Weighted clusters for the spin-1 bilinear-biquadratic model on a four-coordinated cubic net, J = (1, 1), b = −1

Spins 1 sit on an infinite four-coordinated cubic net. Its 3D cell has twelve sites (A1 to A12), and A11(1,0,0) is A11 shifted by (1,0,0) cells. Each cell's 24 bonds form two symmetry classes:
class 1, J₁ = 1: A1–A3, A1–A4, A2–A6, A2–A7, A3–A4, A5–A8, A5–A9, A6–A7, A8–A9, A10–A11(1,0,0), A10–A12(1,0,0), A11–A12 (making triangles)
class 2, J₂ = 1: A1–A2, A1–A5, A2–A11, A3–A7(1,0,1), A3–A10, A4–A9(0,−1,1), A4–A12(0,−1,0), A5–A11, A6–A9(0,−1,0), A6–A12(0,−1,−1), A7–A8(−1,0,0), A8–A10(0,0,−1) (making squares)
H = Σ J [Sᵢ·Sⱼ + b (Sᵢ·Sⱼ)²] counts each bond once, with b = −1 and ħ = 1. Bound the ground-state energy per site, e.

Bounds are rounded outwards (lower ones down, upper ones up). Unless stated otherwise, gaps and percentages come from the printed numbers.

Let c₁, c₂ be the means of ⟨S·S⟩ over each class and q₁, q₂ those of ⟨(S·S)²⟩ over each class. Then e = c₁ + c₂ − q₁ − q₂. One bond has S·S = −2, −1, 1 at total spin 0, 1, 2, with levels −6, −2, 0. Term by term, e ≥ −2 × 6 = −12.0000.

Any state bounds e from above. These repeat a unit along the given cell vectors, perhaps with commuting or disjoint gates on top, so that interval arithmetic can evaluate them on the infinite lattice.
optimized unit | repeated by | e ≤
24 unentangled spins | (1,1,0) (1,0,1) (0,1,1) | −5.0869
two 9-site and one 6-site cluster | (1,1,0) (1,0,1) (0,1,1) | −5.5130
two 9-site and one 6-site cluster joined by six 3-site and two 2-site gates | (1,1,0) (1,0,1) (0,1,1) | −5.8137

For Anderson's cluster bound, spread one cell's total couplings, 12 for c₁, 12 for c₂, −12 for q₁ and −12 for q₂, over the matching terms in a cluster, to make an operator W. Averaged over its symmetry copies, ⟨W⟩ = 12e in the ground state, so e ≥ λ/12 for its lowest eigenvalue λ. The weights can be tuned, and other terms added with weights that cancel over equivalent places, since neither changes that average. These are five of 36 clusters tried with tuned weights, each the best trade-off of bound and simplicity in its size range, except IV, picked as a weaker contrast:
I, A1 with its four neighbours: A1, A3, A4, A2, A5
II, A1 with its four neighbours and one further site: A1, A2, A5, A11, A3, A4
III, A1 with its four neighbours and three further sites: A1, A2, A5, A11, A3, A4, A12, A10(−1,0,0)
IV, an octagon: A1, A3, A10, A11(1,0,0), A2(1,0,0), A7(1,0,0), A8, A5
V, A1 with its four neighbours and five further sites: A1, A2, A5, A11, A3, A4, A6, A8, A7, A9

The table has certified lower bounds on e, with the number of free weights in brackets. The gap is from a row's best bound to the best trial state's energy, relative to 3.1470, that state's depth below the infinite-temperature energy −8/3.
cluster | sites | bonds by class | equal weights | tuned weights | added pair terms | added four-site terms | gap | seconds
I | 5 | 3+2 | −7.3024 | −6.5159 (2) | none free | none free | 22% | <0.1
II | 6 | 3+4 | −7.3531 | −6.5036 (4) | −6.4923 (6) | none free | 22% | 0.2
III | 8 | 6+4 | −7.3007 | −6.4578 (2) | −6.4061 (4) | none free | 19% | 0.5
IV | 8 | 4+4 | −8.1607 | none free | none free | none free | 75% | <0.1
V | 10 | 9+4 | −7.2816 | −6.4008 (10) | −6.3826 (28) | not run | 18% | 22
On V, tuned weights close 60% of the gap from −7.2816 and added pair terms 1.2%. The 6 sites of II beat the 8 of IV by 1.6684.

Number the sites of V from 1 to 10. Each row's terms share its weight evenly.
for | terms | equal weight | mean in a ground state of that W | tuned weight
c₁ | 1–5, 1–6 | 8/3 | −0.011 | 1.23
c₁ | 2–7, 3–8 | 8/3 | −0.011 | 2.91
c₁ | 2–9, 3–10 | 8/3 | −0.011 | 2.93
c₁ | 5–6 | 4/3 | −1.977 | 2.09
c₁ | 7–9, 8–10 | 8/3 | −1.978 | 2.84
c₂ | 1–2, 1–3 | 6 | −1.384 | 9.46
c₂ | 2–4, 3–4 | 6 | −1.398 | 2.54
q₁ | 1–5, 1–6 | −8/3 | 1.470 | −5.56
q₁ | 2–7, 3–8 | −8/3 | 1.468 | −3.86
q₁ | 2–9, 3–10 | −8/3 | 1.468 | −3.85
q₁ | 5–6 | −4/3 | 3.977 | 0.5
q₁ | 7–9, 8–10 | −8/3 | 3.978 | 0.77
q₂ | 1–2, 1–3 | −6 | 2.912 | −6.81
q₂ | 2–4, 3–4 | −6 | 2.925 | −5.19
Equal weights let q₁ be 1.468 on 2–9 but 3.978 on the equivalent 7–9. Tuning gives these two terms the weights −1.9 and 0.39, and both means become 1.946 in a mixture of the tuned W's lowest states. For total Sᶻ = 0, 1, 2, 3, 4, W's lowest levels are −76.8134, −76.8134, −76.8077, −76.6433, −76.6433, and no other sector goes below the least of them. With these rounded weights, interval Cholesky factorization proves W ≥ −76.8135, so e ≥ −6.4012. The table's −6.4008 comes from a separate certificate, with the weights tuned to seven decimals.

That optimum still tells apart operators that the lattice makes equivalent. Added terms equalize the sets (a) and (b) in turn, each the best of up to four tried, using four of the 18 further free weights.
set | added terms | mean just before its turn | weight
(a) | S·S on 2–8, 3–7 | −0.348 | 0.87
(a) | S·S on 2–10, 3–9 | −0.348 | 0.86
(a) | S·S on 4–5, 4–6 | −0.482 | −1.73
(b) | (S·S)² on 2–8, 3–7 | 1.639 | −0.37
(b) | (S·S)² on 2–10, 3–9 | 1.639 | −0.38
(b) | (S·S)² on 4–5, 4–6 | 1.686 | 0.75
The 14 earlier weights are now 1.92, 2.63, 2.64, 1.21, 3.6, 8.58, 3.42, −4.59, −4.33, −4.33, 0.35, 0.9, −7.46, −4.54. With this rounding, W ≥ −76.6252, so e ≥ −6.3855, a gain of 0.0157. With unrounded weights, the two steps bring 90% and 10% of the gain. The table's −6.3826 comes from a separate certificate, with all 28 free weights tuned to seven decimals.

The best lower bound is the table's entry for V with added pair terms, whose certificate isn't printed. So −6.3826 ≤ e ≤ −5.8137, which is 0.7268 to 1.2957 below the unentangled state's −5.0869. Diagonalizing 12 sites with periods (1,0,0) (0,1,0) (0,0,1) gives an uncertified −6.0848.
uncertified mean | optimum of cluster V | best trial state | difference × coefficient in e
c₁ | −0.5459 | −0.4783 | 0.0676
c₂ | −1.2484 | −1.1144 | 0.1340
q₁ | 1.9308 | 1.8490 | 0.0818
q₂ | 2.6575 | 2.3721 | 0.2854
The last column adds up to 0.5688, which differs from cluster V's gap of 0.5689 owing to rounding.

Retuning cluster III, without added terms, at other values of b gives these bounds, beside its uncertified means:
b | e ≥ | c₁ | c₂ | q₁ | q₂
−1.75 | −10.0092 | −0.57 | −1.07 | 2.18 | 2.60
−1.5 | −8.8163 | −0.57 | −1.12 | 2.14 | 2.62
−1.25 | −7.6317 | −0.57 | −1.17 | 2.09 | 2.63
−0.75 | −5.2987 | −0.58 | −1.27 | 1.97 | 2.63
−0.5 | −4.1607 | −0.59 | −1.32 | 1.89 | 2.61
0 | −2.0050 | −0.66 | −1.34 | 1.63 | 2.42
Used as a trial state at another b, the original ground state has energy e + (q₁ + q₂)(b + 1), which can't be below that row's bound. Since e ≤ −5.8137, b = 0 gives q₁ + q₂ ≥ (−2.0050 + 5.8137)/1 ≥ 3.808 and b = −1.75 gives q₁ + q₂ ≤ (−10.0092 + 5.8137)/(−0.75) ≤ 5.594.